A strict-correlation bound on the ground state of four electrons hopping on 9 sites in a row

A finite lattice model has four spin-polarized electrons, at most one per site. The sites are at A 0, B 1, C 2, D 3, E 4, F 5, G 6, H 7, J 8. The Coulomb pair energy 36/r is rounded to w = 36, 18, 12, 9, 7, 6, 5, 5 at distances r = 1, 2, 3, 4, 5, 6, 7, 8. With n_i counting the particles on site i, the Hamiltonian is Ĥ = T + W, where W is the total repulsion and T hops with amplitude −t = −5 along the bonds AB, BC, CD, DE, EF, FG, GH, HJ. E₀ is its lowest eigenvalue.

Bounds are rounded outwards (lower ones down, upper ones up). Gaps come from the printed numbers.

The pair energies are
   B  C  D  E  F  G  H  J
A 36 18 12  9  7  6  5  5
B    36 18 12  9  7  6  5
C       36 18 12  9  7  6
D          36 18 12  9  7
E             36 18 12  9
F                36 18 12
G                   36 18
H                      36

Upper bounds. Without hopping, a best configuration (list of occupied sites) is ACFJ, with repulsion 18 + 7 + 5 + 12 + 6 + 12 = 60, so E₀ ≤ 60. A trial vector from diagonalizing 126 states gives E₀ ≤ 44.07, with ⟨n⟩ = A 0.86, B 0.15, C 0.41, D 0.51, E 0.13, F 0.51, G 0.41, H 0.15, J 0.86 (rounding makes them total 3.99). Gaps are relative to the 15.93 that hopping gains.

Lower bounds. For any potential u, Ĥ = (T + Σ u_i n_i) + (W − Σ u_i n_i). The first part describes free fermions, and is at least the sum of its lowest filled levels, which are rounded down here. The second is classical, and is at least its minimum over the 126 configurations.
1. Take u = 0. The filled levels sum to −9.52 − 8.10 − 5.88 − 3.10 = −26.60. The classical minimum is 60, at ACFJ (tied with ADGJ). So E₀ ≥ 33.40 (gap 67%).
2. Take the mean field of the trial occupations, Σ_{j≠i} w_ij ⟨n_j⟩, rounded and shifted: u = (0, 38, 27, 23, 40, 23, 27, 38, 0). The filled levels sum to −0.67 − 0.67 + 17.69 + 19.19 = 35.54. The classical minimum is 91 − 143 = −52, at BCEH (tied with BEGH). So E₀ ≥ −16.46 (gap 380%).
3. Maximize over u, which is Kohn–Sham theory with the strictly correlated functional, and round: u = (0, 7, 3, 4, 6, 4, 3, 7, 0). The filled levels sum to −5.34 − 4.39 − 2.48 − 0.89 = −13.10. The classical minimum is 69 − 16 = 53, at ACEH (tied with ACFH, ACFJ, ADFJ, ADGJ, BDGJ and BEGJ). So E₀ ≥ 39.90 (gap 26%).

Before u is rounded, mixtures of the free ground states and of the classical minima share one density, A 0.73, B 0.27, C 0.44, D 0.44, E 0.25, F 0.44, G 0.44, H 0.27, J 0.73 (uncertified; rounding makes them total 4.01). The determinant of the filled levels is itself a trial state, with energy at most 47.8. The gap of 4.17 has two sources: the trial vector lies 1.73 above step 3's sum of levels and 2.44 above its classical minimum. Eight of the vector's likeliest configurations are
configuration | repulsion W | Σu | W − Σu above its minimum | probability
ADFJ | 12 + 7 + 5 + 18 + 7 + 12 = 61 | 8 | 0 | 0.173
ACFJ | 18 + 7 + 5 + 12 + 6 + 12 = 60 | 7 | 0 | 0.173
ADGJ | 12 + 6 + 5 + 12 + 7 + 18 = 60 | 7 | 0 | 0.173
ACGJ | 18 + 6 + 5 + 9 + 6 + 18 = 62 | 6 | 3 | 0.104
ACFH | 18 + 7 + 5 + 12 + 7 + 18 = 67 | 14 | 0 | 0.041
BDGJ | 18 + 7 + 5 + 12 + 7 + 18 = 67 | 14 | 0 | 0.041
ADFH | 12 + 7 + 5 + 18 + 9 + 18 = 69 | 15 | 1 | 0.035
BDFJ | 18 + 9 + 5 + 18 + 7 + 12 = 69 | 15 | 1 | 0.035

Changing the hopping, with u optimized anew and each gap relative to that hopping's gain:
t | E₀ ≥, with u = 0 | E₀ ≥, best u | E₀ ≤ | gap
1 | 54.6 | 57.27 | 58.21 | 53%
2 | 49.3 | 53.58 | 55.30 | 37%
5 | 33.4 | 39.90 | 44.07 | 26%
8 | 17.4 | 24.90 | 30.82 | 20%
20 | −46.3 | −37.20 | −28.52 | 9.8%
80 | −365.2 | −353.78 | −343.80 | 2.5%